Ground-space overlaps and the gap of a 5-state chain with a matrix-product ground state

On an infinite chain with the states |0⟩, |1⟩, |2⟩, |3⟩, |4⟩, Ω has amplitudes ⋯A(s₁)A(s₂)⋯, where
A(0) = [[0,0,1], [1,0,0], [0,−1,0]]
A(1) = [[1,0,0], [0,1,0], [0,0,1]]
A(2) = [[0,0,1], [−1,0,0], [0,1,0]]
A(3) = [[0,1,0], [0,0,1], [−1,0,0]]
A(4) = [[1,0,0], [0,−1,0], [0,0,0]]
In H = Σhᵢ, each h projects 2 adjacent sites on the kernel of their density matrix in Ω. Bound the bulk gap Δ.

All bounds are rounded outwards (lower ones down, upper ones up). Percentages come from the printed bounds.

The entries of A(s₁)A(s₂) give the 2-site states that occur in Ω:
(1,1): −|03⟩ + |11⟩ + |14⟩ − |23⟩ + |30⟩ − |32⟩ + |41⟩ + |44⟩
(1,2): −|00⟩ + |02⟩ + |13⟩ − |20⟩ + |22⟩ + |31⟩ − |34⟩ + |43⟩
(1,3): |01⟩ + |10⟩ + |12⟩ + |21⟩ + |33⟩ + |40⟩ + |42⟩
(2,1): |01⟩ + |04⟩ + |10⟩ − |12⟩ − |21⟩ − |24⟩ − |33⟩ − |40⟩ + |42⟩
(2,2): |03⟩ + |11⟩ − |14⟩ − |23⟩ − |30⟩ + |32⟩ − |41⟩ + |44⟩
(2,3): |00⟩ + |02⟩ + |13⟩ − |20⟩ − |22⟩ + |31⟩ − |43⟩
(3,1): −|00⟩ + |02⟩ − |13⟩ + |20⟩ − |22⟩ − |31⟩ − |34⟩
(3,2): −|01⟩ + |04⟩ − |10⟩ + |12⟩ + |21⟩ − |24⟩ − |33⟩
(3,3): −|03⟩ + |11⟩ + |23⟩ − |30⟩ − |32⟩
They span 9 of 25 dimensions. Products of length 2 span all 3×3 matrices and 3 sites have exactly 9 zero-energy states. So on any longer stretch those differ only by their end indices, and Ω is the infinite chain's only one.

Lower bounds. Let εₘ be the least nonzero level of m consecutive terms with open ends. Terms more than 1 apart commute, so their products are ≥ 0, and ‖h‖ ≤ 1. Squaring the block and adding its translates, as Knabe did, then gives Δ ≥ (mεₘ − 1)/(m − 1), which no length below makes positive. A semidefinite program also finds a γ for which H² − γH splits into positive m-term pieces and positive distant products, so Δ ≥ γ.
m | largest matrix | εₘ ≥ | unknowns in the program | γ | seconds
2 | 42 | 0.1256 | 51 | fails (≈ −0.36) | 0.05
3 | 209 | 0.1467 | 2301 | 0.172 | 5

The transfer map E(X) = ΣA(s)XA(s)ᵀ is [[2,1,2], [2,2,1], [1,2,1]] on X₁₁,X₂₂,X₃₃ and [[0,1,0], [−2,1,−1], [−1,0,1]] on X₁₂,X₂₃,X₃₁ (likewise transposed). From (x³ − 2x² + 3x − 3)²(x³ − 5x² + 2x − 3) = 0 its top eigenvalue is λ = 4.711, with left eigenvector L = diag(1, 0.9569, 0.7969) and right R = diag(1, 1.045, 0.8328). The next in modulus is 1.468e^(±0.43πi), so the correlation length is 0.858.

Inner products of n-site ground states are entries of Eⁿ, here block by block:
E²: [[8,8,7], [9,8,7], [7,7,5]]; [[−2,1,−1], [−1,−1,−2], [−1,−1,1]]
E³: [[39,38,31], [41,39,33], [33,31,26]]; [[−1,−1,−2], [4,−2,−1], [1,−2,2]]
They fix δ = ‖G_XY G_YZ − G_XYZ‖, where G projects on the zero-energy states of adjacent stretches X, Y, Z. Following Fannes, Nachtergaele and Werner, cover the chain by blocks XY of m terms, s = |X| = |Z| sites apart. Each is at least εₘ(1 − G), and those projectors add up to an operator with gap at least 1 − 2δ. Averaging over the s placements gives Δ ≥ (s/m)εₘ(1 − 2δ):
2+1+2 sites: δ ≤ 0.607, no bound
2+2+2 sites: δ ≤ 0.159, Δ ≥ (2/3)·0.1467·0.682 ≥ 0.0666
Nachtergaele's martingale method instead sorts an excitation by the leftmost site Z at which it leaves the ground space. If YZ has n sites and m terms, X is infinite and δ√n < 1, then Δ ≥ εₘ(1 − δ√n)²/m:
∞+2+1 sites: δ ≤ 0.178, δ√3 ≤ 0.309, Δ ≥ 0.1256·0.691²/2 ≥ 0.0299
∞+3+1 sites: δ ≤ 0.0569, δ√4 ≤ 0.114, Δ ≥ 0.1467·0.886²/3 ≥ 0.0383

One site has density matrix [[0.2090,0,−0.0763,0,0], [0,0.2123,0,0,0], [−0.0763,0,0.2090,0,0], [0,0,0,0.2103,0], [0,0,0,0,0.1594]]. A single mode Σₓe^(ikx)(Oₓ − ⟨O⟩)Ω is orthogonal to Ω, so Δ is at most its energy f/S, where f and S are the Fourier sums over all x of ⟨O₀†HOₓ⟩ and of the connected Cₓ = ⟨O₀†Oₓ⟩. Cₓ and S come from unrounded values. The 9 best distinct bounds from the |s⟩⟨t| (all of these have ⟨O⟩ = 0), with k the best multiple of π/2 or π/3 for each O:
O | C₀, C₁, C₂ | f | k | S | Δ ≤
|0⟩⟨1| | 0.212, 0.0444, 0.00691 | 0.2547 + 0.02577 cos k | 0 | 0.3130 | 0.897
|0⟩⟨3| | 0.210, −0.0226, −0.0151 | 0.250 − 0.0528 cos k | π/2 | 0.244 | 1.03
|1⟩⟨0| | 0.209, 0.0444, 0.00691 | 0.25917 + 0.037810 cos k | 0 | 0.30968 | 0.959
|1⟩⟨2| | 0.209, 0.0444, 0.00932 | 0.259 + 0.0286 cos k | 0 | 0.311 | 0.925
|1⟩⟨3| | 0.210, 0.0446, 0.00796 | 0.2598 + 0.05204 cos k | 0 | 0.3216 | 0.970
|2⟩⟨1| | 0.212, 0.0444, 0.00932 | 0.2347 + 0.03094 cos k | 0 | 0.3145 | 0.845
|2⟩⟨3| | 0.210, −0.0112, −0.00974 | 0.232 − 0.0200 cos k | π/2 | 0.231 | 1.01
|2⟩⟨4| | 0.159, −0.0162, 0 | 0.171 − 0.0264 cos k | 2π/3 | 0.180 | 1.03
|3⟩⟨1| | 0.212, 0.0446, 0.00796 | 0.2624 + 0.05485 cos k | 0 | 0.3236 | 0.981
Optimizing a plane wave of one tensor that replaces the A's on 1, 2, 3 sites (36, 180, 900 parameters, 5 s) gives Δ ≤ 0.264, 0.238, 0.233 at k = 19π/48, 0, 0.

So 0.172 ≤ Δ ≤ 0.233, a width of 26% of the upper bound. Overlapping blocks reach 29% of the upper bound, and the martingale method 16%.